Exactly solvable pieces for the mixed-spin (1/2, 2) Heisenberg model on the two-sublattice simple cubic lattice

Spins 1/2 (A sites) and 2 (B sites) sit on the infinite simple cubic lattice. Its 3D cell has two sites (A, B), and B(0,1,0) is B shifted by (0,1,0) cells. Each cell's six bonds are equivalent, with J = 1: A–B, A–B(0,1,0), A–B(0,0,−1), A–B(−1,1,0), A–B(−1,0,−1), A–B(−1,1,−1).
H = Σ J Sᵢ·Sⱼ counts each bond once, with ħ = 1. Bound the ground-state energy per site, e.

Decimal bounds are rounded outwards (lower ones down, upper ones up). Gaps and percentages come from the printed numbers.

Let c be the mean of ⟨S·S⟩ over the bonds. There are 3 bonds per site, so e = 3c. An operator inequality on a small piece, averaged over its symmetry copies, constrains c in any state. Minimizing e under such constraints gives a lower bound. A piece's sites are numbered as listed, and a sum of spins shares its letter with its quantum number.

Single bonds allow −3/2 ≤ c ≤ 1 for spins 1/2 and 2, so e ≥ −9/2, with the optimum c = −3/2.

Stars.
(a) On the six-arm star {A, B, B(0,1,0), B(0,0,−1), B(−1,1,0), B(−1,0,−1), B(−1,1,−1)}, K = S₂+…+S₇ and T = S₁+K give S₁·K = (1/2)T(T+1) − (1/2)K(K+1) − 3/8, with minimum −13/2 at (K, T) = (12, 23/2) (next −6 at (11, 21/2), then −11/2 at (10, 19/2)). Its six bonds give 6c ≥ −13/2, which the last optimum's −9 violates.
By (a), e = (1/2)(6c) ≥ −13/4, now at c = −13/12.

Complete multipartite pieces.
(b) On the square {A, A(1,0,0), B(0,1,0), B(0,0,−1)} (opposite corners first), K = S₁+S₂, L = S₃+S₄ and T = K+L give K·L = (1/2)T(T+1) − (1/2)L(L+1) − (1/2)K(K+1), with minimum −5 at (K, L, T) = (1, 4, 3) (next −4 at (1, 3, 2)). Its four bonds give 4c ≥ −5, which the last optimum's −13/3 satisfies.
They gain nothing, as c = −13/12 still satisfies the one inequality kept for these pieces.

Trial states give upper bounds.
Put B down and A up in every cell. Then 6 of 6 bonds are antiparallel, so c = −1 and e ≤ −3.
On each antiparallel bond, with i up and j down, now apply exp(−2iθ SˣᵢSʸⱼ), and write s = sin θ, u = cos θ. These gates commute, and a partner of spin S shortens a site's mean spin by u^(2S). Summing 2S over a site's partners gives m = 24 (A) and 6 (B). With g = uᵐ⁻¹, a gated bond's ⟨S·S⟩ is multiplied by gᵢgⱼ + s(gᵢ + gⱼ):
  c = −u²⁸ − su⁵ − su²³
At s = 0.07, c ≈ −1.06884 and e ≤ −3.2065.

Each row keeps the pieces above it, except in the last column. Gaps run from the exact fractions above to the −3.2065 of the gated state, relative to its magnitude.
pieces added | inequalities kept for these pieces (the strongest for each left side) | e ≥ | gap | e ≥ from these and single bonds
single bonds | 2 | −4.5000 | 40% | −4.5000
stars | 1 | −3.2500 | 1.4% | −3.2500
complete multipartite pieces | 1 | −3.2500 | 1.4% | −3.7500
The last column also rests on:
  for complete multipartite pieces, e = (3/4)(4c) ≥ −15/4

So −3.2500 ≤ e ≤ −3.2065.